Classical Heisenberg spins on the hcp lattice, with J₁, J₁′, J₂, J₃ and J₅

The infinite hcp lattice consists of the integer points (x, y, z) with x − y ≡ 0 mod 3 for even z and x − y ≡ 1 mod 3 for odd z, with metric R² = x² + xy + y² + 2z². Each site has a classical unit vector S in three dimensions, and H = Σ J Sᵢ·Sⱼ, counting each pair once, with couplings labelled by symmetry class.

class | R² | example | pairs per site
1 | 3 | (0,0,0) to (1,1,0), Δz = 0 | 3
1′ | 3 | (0,0,0) to (1,0,1), Δz = ±1 | 3
2 | 6 | (0,0,0) to (0,2,1) | 3
3 | 8 | (0,0,0) to (0,0,2) | 1
5 | 11 | (0,0,0) to (1,1,2) | 6

Bound the ground-state energy per site, E₀, for (J₁, J₁′, J₂, J₃, J₅) = (−12, 9, 2, 9, −11), (20, 5, 11, 7, −9), (4, −3, 2, −1, 1) and (8, −6, −6, −4, 3).

The Luttinger–Tisza method relaxes |S| = 1 on every site to ⟨|S|²⟩ = 1 on average. The energy is then a quadratic form in Fourier modes, so E₀ ≥ min λ(k), where λ is the lowest eigenvalue of Λ = ½ Σ J e^(ik·r), summed over the separations r from one sublattice to another. Here k·r = ux + vy + wz, and the sublattices are those of (0,0,0) and (1,0,1). The nonzero upper entries are
Λ₁₁ = Λ₂₂ = J₁(cos(2u−v) + cos(u+v) + cos(u−2v)) + J₃ cos 2w + J₅(cos(2u−v+2w) + cos(2u−v−2w) + cos(u+v+2w) + cos(u+v−2w) + cos(u−2v+2w) + cos(u−2v−2w))
Λ₁₂ = (1/2)J₁′(e^(i(u+w)) + e^(i(u−w)) + e^(i(−v+w)) + e^(i(−v−w)) + e^(i(−u+v+w)) + e^(i(−u+v−w))) + (1/2)J₂(e^(i(2u−2v+w)) + e^(i(2u−2v−w)) + e^(i(2v+w)) + e^(i(2v−w)) + e^(i(−2u+w)) + e^(i(−2u−w)))

Symmetric points of the zone, with some exact eigenvalues, are:
k₁ = (0°, 0°, 0°): 3J₁ − 3J₁′ − 3J₂ + J₃ + 6J₅, 3J₁ + 3J₁′ + 3J₂ + J₃ + 6J₅
k₂ = (0°, 0°, 90°): 3J₁ − J₃ − 6J₅ (×2)
k₃ = (120°, 0°, 0°): (2J₃ − 3J₁ − 6J₅)/2 (×2)
k₄ = (60°, −60°, 0°): J₁′ + J₃ − J₁ − 3J₂ − 2J₅, 3J₂ + J₃ − J₁ − J₁′ − 2J₅
k₅ = (120°, 0°, 90°): (6J₅ − 3J₁ − 2J₃)/2 (×2)
k₆ = (120°, 60°, 90°): 2J₅ − J₁ − J₃ (×2)

For (−12, 9, 2, 9, −11), in terms of each class's mean C = ⟨Sᵢ·Sⱼ⟩, the energy per site is E = −36C₁ + 27C₁′ + 6C₂ + 9C₃ − 66C₅ ≥ −144. A squared sum of the spins a, b, c, … of a cluster is never negative, and averaging it over the cluster's symmetry images constrains these means. Brackets give the classes of its pairs.
On the right triangle a (0,0,0), b (1,1,0), c (0,0,2) [ab in class 1; ac in 3; bc in 5], ⟨|a − 2b + c|²⟩ = 6 − 4C₁ + 2C₃ − 4C₅, so L₁ = 3 − 2C₁ + C₃ − 2C₅ ≥ 0. So E + 126 = 9L₁ + 18(1 − C₁) + 27(1 + C₁′) + 6(1 + C₂) + 48(1 − C₅) ≥ 0.
In floating point, λ = −126, 21, 60, 40, −24, −19 at the symmetric points. The least found is −126, at k₁.
Collinear spins at azimuth k·r + φ on the site at r (one φ for each sublattice), with k = (0°, 0°, 0°), φ = (0°, 180°), all at polar angle 90° (as whenever none is given), have C = (1, −1, −1, 1, 1) and E = −126. So E₀ = −126. Relative to the size of the upper bound, the gaps were 14% (bonds) and 0 (squares). The lower bound used only ⟨|S|²⟩ = 1, so it holds for every mode. The uniform mode has eigenvalue −60, so at magnetization M, E ≥ −126 + 66M², and a field h ≥ 132, which adds −hM, saturates the spins.

For (20, 5, 11, 7, −9), E = 60C₁ + 15C₁′ + 33C₂ + 7C₃ − 54C₅ ≥ −169.
On the triangle a (0,0,0), b (−1,2,0), c (1,1,2) [ab in 1; ac, bc in 5], L₂ = ⟨|a + b − c|²⟩ = 3 + 2C₁ − 4C₅ ≥ 0.
On the tetrahedron a (0,0,0), b (1,1,0), c (−1,2,0), d (0,0,2) [ab, ac, bc in 1; ad in 3; bd, cd in 5], ⟨|a + 2b + 2c − d|²⟩ = 10 + 16C₁ − 2C₃ − 8C₅, so L₃ = 5 + 8C₁ − C₃ − 4C₅ ≥ 0.
On a (0,0,0), b (1,0,1), c (−1,1,1), d (0,2,1), e (0,0,2) [bc, bd, cd in 1; ab, ac, be, ce in 1′; ad, de in 2; ae in 3], L₄ = ⟨|a + b + c + d + e|²⟩ = 5 + 6C₁ + 8C₁′ + 4C₂ + 2C₃ ≥ 0.
On the tetrahedron a (3,0,0), b (−1,2,0), c (0,0,2), d (2,2,2) [ad, bc in 5; ab, cd in a further class 6, with R² = 12; ac, bd in a further class 8, with R² = 17], ⟨|b + d − a − c|²⟩ = 4 − 4C₅ − 4C₆ + 4C₈, so 1 − C₅ − C₆ + C₈ ≥ 0. On a (0,0,0), b (2,−2,1), c (−2,0,1), d (0,2,1), e (0,0,2) [ab, ac, ad, be, ce, de in 2; ae in 3; bc, bd, cd in 6], ⟨|3a + b + c + d + 3e|²⟩ = 21 + 36C₂ + 18C₃ + 6C₆, so 7 + 12C₂ + 6C₃ + 2C₆ ≥ 0. On the octahedron a (0,0,0), b (1,1,0), c (−1,2,0), d (2,−1,2), e (0,0,2), f (1,1,2) [ab, ac, bc, de, df, ef in 1; ae, bf in 3; ad, af, bd, be, ce, cf in 5; cd in 8], ⟨|a + b + c − d − e − f|²⟩ = 6 + 12C₁ − 4C₃ − 12C₅ − 2C₈, so 3 + 6C₁ − 2C₃ − 6C₅ − C₈ ≥ 0. Adding these three with weights 2, 1 and 2 cancels C₆ and C₈ and leaves L₅ = 15 + 12C₁ + 12C₂ + 2C₃ − 14C₅ ≥ 0. So E + 64 = (101/24)L₂ + (89/48)L₃ + (15/8)L₄ + (17/8)L₅ + (41/48)(1 + C₃) ≥ 0.
Here λ = −35, 107, 4, −23, −64, −45 at the symmetric points. The least found is −64, at k₅.
Coplanar spins with k = (120°, 0°, 90°), φ = (0°, 0°) have C = (−1/2, 0, 0, −1, 1/2) and E = −64. So E₀ = −64. The gaps were 164% (bonds) and 0 (squares).

For (4, −3, 2, −1, 1), E = 12C₁ − 9C₁′ + 6C₂ − C₃ + 6C₅ ≥ −34.
On the square a (0,0,0), b (1,1,0), c (−1,1,1), d (0,2,1) [ab, cd in 1; ac, bd in 1′; ad, bc in 2], ⟨|a + b + c + d|²⟩ = 4 + 4C₁ + 4C₁′ + 4C₂, so L₆ = 1 + C₁ + C₁′ + C₂ ≥ 0.
On the tetrahedron a (0,0,0), b (1,1,0), c (1,0,1), d (2,−1,2) [ab in 1; ac, bc, cd in 1′; ad, bd in 5], ⟨|a + b − c + d|²⟩ = 4 + 2C₁ − 6C₁′ + 4C₅, so L₇ = 2 + C₁ − 3C₁′ + 2C₅ ≥ 0.
On the regular tetrahedron a (2,−1,0), b (0,0,0), c (1,1,0), d (1,0,1) [ab, ac, bc in 1; ad, bd, cd in 1′], ⟨|a + b + c − d|²⟩ = 4 + 6C₁ − 6C₁′, so L₈ = 2 + 3C₁ − 3C₁′ ≥ 0. So E + 16 = (9/2)L₆ + 3L₇ + (3/2)L₈ + (3/2)(1 + C₂) + (1 − C₃) ≥ 0.
Here λ = 14, 7, −10, −16, −2, −1 at the symmetric points. The least found is −16, at k₄.
Collinear spins with k = (60°, −60°, 0°), φ = (0°, −60°) have C = (−1/3, 1/3, −1, 1, −1/3) and E = −16. So E₀ = −16. The gaps were 113% (bonds) and 0 (squares).

For (8, −6, −6, −4, 3), E = 24C₁ − 18C₁′ − 18C₂ − 4C₃ + 18C₅ ≥ −82.
On the sites of L₇, ⟨|a + b + c + d|²⟩ = 4 + 2C₁ + 6C₁′ + 4C₅, so L₉ = 2 + C₁ + 3C₁′ + 2C₅ ≥ 0.
On a (−1,1,−1), b (0,0,0), c (1,1,0), d (−1,2,0), e (1,0,1), f (0,2,1) [bc, bd, cd, ef in 1; ab, ad, be, ce, cf, df in 1′; ac, bf, de in 2; ae, af in 5], ⟨|b + c + d − a − e − f|²⟩ = 6 + 8C₁ − 12C₁′ − 6C₂ + 4C₅, so L₁₀ = 3 + 4C₁ − 6C₁′ − 3C₂ + 2C₅ ≥ 0. So E + 30 = 4L₉ + 5L₁₀ + 3(1 − C₂) + 4(1 − C₃) ≥ 0.
Here λ = 2, 10, −25, −30, 1, 2 at the symmetric points. The least found is −30, at k₄.
Collinear spins with k = (180°, 180°, 0°), φ = (0°, 0°) have C = (−1/3, −1/3, 1, 1, −1/3) and E = −30. So E₀ = −30. The gaps were 173% (bonds) and 0 (squares).